Pairing of 18 active electrons in shells of a spherical metal cluster: quasi-spin bounds

Above 14 frozen levels, the model keeps four levels (2g, 3d, 4s, 1k) at ε = 0, 1.5, 2.1, 2.7 (in model units), with room for Ω = 9, 5, 1, 17 time-reversed pairs. All 18 electrons are paired (seniority 0). With p_j pairs in level j, and S₊ = Σ S_j₊ creating a pair in any state,
H = 3 p₂ + 4.2 p₃ + 5.4 p₄ − G S₊S₋, G = 0.08.
Bound the lowest energy E in this sector.

Bounds are rounded outwards (lower ones down, upper ones up), and the terms that go into them to the safe side. Gaps come from the printed numbers, unless stated otherwise.

The levels are quasi-spins 9/2, 5/2, 1/2, 17/2, with S_j₊S_j₋ = p_j(Ω_j − p_j + 1). The Fermi sea p = (9, 0, 0, 0) gives E ≤ 0 − 0.08·(9·1) = −0.72. The total quasi-spin is ≤ 16, so its Casimir gives S₊S₋ ≤ 9·24 = 216 and E ≥ 0 − 0.08·216 = −17.28. The state φ that attains 216 fills each level to 9/32, and has energy (9/32)·111 − 17.28 ≤ 13.939.

Schur complement. The state φ draws 9 of 32 places without replacement, so its energy variance is (9·23/31)·[558.36/32 − (111/32)²] ≤ 36.1684. Orthogonal to φ the quasi-spin is ≤ 15, so S₊S₋ ≤ 8·23 and H ≥ 0 − 0.08·184 = −14.72. With φ's energy rounded down, the lower root of (13.9387 − E)(−14.72 − E) = 36.1684 gives E ≥ −15.931.

Pair vibrations (RPA). Close the lowest level, with nine pairs and energy 0. Let b = S_j₋/√Ω_j above and S_j₊/√Ω_j below. Then b†b is at most the number of excitations and [b, b†] ≤ 1, so Bogoliubov's sum of squares for true bosons, if stable, still bounds H from below. Give the bosons the coupling 0.071, and bound the other 0.009 of G by the Casimir. The modes solve
9/z + 5/(3 − z) + 1/(4.2 − z) + 17/(5.4 − z) = 1/0.071.
At z = 1.4675 the left side is at most 6.13288 + 3.26265 + 0.36597 + 4.32295 < 1/0.071, so this chemical potential is stable, and the root below that is ≤ 1.4675. Its shift from the closed level gives the zero-point energy, so E ≥ 0 − (1.4675 − 0) − 0.009·216 ≥ −3.412.

Two-level pieces. Write H as a sum of three pieces, each with one step of the spectrum and a share of G, so that E is at least the sum of their minima. With q pairs above level k, a piece is tridiagonal in q, for two quasi-spins that Perron–Frobenius makes maximal.
k | piece | quasi-spins | q | lowest ≥
1 | 3 q − 0.0616 S₊S₋ | 9/2, 23/2 | 0 to 9 | −1.4776
2 | 1.2 q − 0.0112 S₊S₋ | 7, 9 | 0 to 9 | −0.7291
3 | 1.2 q − 0.0072 S₊S₋ | 15/2, 17/2 | 0 to 9 | −0.5054
Summing all three, E ≥ −2.713.

Cauchy–Schwarz. With weights w = 0.471, 0.197, 0.025, 0.307 of sum 1, S₊S₋ ≤ Σ S_j₊S_j₋/w_j, so H ≥ Σ f_j(p_j) with convex f_j:
f₁ = −(0.08/0.471) p(10 − p), increments −1.529, −1.189, −0.849, −0.510, …, 1.189
f₂ = 3 p − (0.08/0.197) p(6 − p), increments 0.970, 1.782, 2.594, 3.406, 4.218
f₃ = 4.2 p − (0.08/0.025) p(2 − p), increments 1.000
f₄ = 5.4 p − (0.08/0.307) p(18 − p), increments 0.970, 1.491, 2.012, 2.534, …, 9.309
The 9 smallest increments end at 0.970 (next: 0.970) and give p = (8, 1, 0, 0), so E ≥ −2.7177 + 0.9695 + 0 + 0 ≥ −1.749.

The projected BCS state (S₁₊ + 0.083 S₂₊ + 0.055 S₃₊ + 0.041 S₄₊)⁹|0⟩/9! has a squared norm of about 1.67, the t⁹ coefficient of (1 + t)⁹ (1 + 0.006889 t)⁵ (1 + 0.003025 t) (1 + 0.001681 t)¹⁷. It has ⟨p⟩ ≈ 8.55, 0.232, 0.0207, 0.196 and, from unrounded values, Σ 2ε_j⟨p_j⟩ ≤ 1.84434 and ⟨S₊S₋⟩ ≥ 40.74227, so E ≤ 1.84434 − 0.08·40.74227 ≤ −1.4150. Barta's least and greatest local energies Hψ/ψ for a converged ψ > 0 (84 components, 10 ms) give −1.4816 ≤ E ≤ −1.4815, with ⟨p⟩ ≈ 8.48, 0.268, 0.0242, 0.230. That upper bound is a gain of 0.7615 on the sea, of which this projected state misses 8.7%.

The column G = 0.08 gives the gap from each lower bound above to −1.4815, as a share of that gain. The other two use their own gains, and retuned, unrounded bounds.
method | G = 0.02 | G = 0.08 | G = 0.32 | time
Casimir | 19527% | 2075% | 71% | <1 ms
Schur | 21899% | 1898% | 49% | <1 ms
bosons | 1.3% | 254% | 35% | 60 ms
two-level pieces | 66% | 162% | 1.9% | 20 ms
Cauchy–Schwarz | 0.066% | 35% | 16% | 60 ms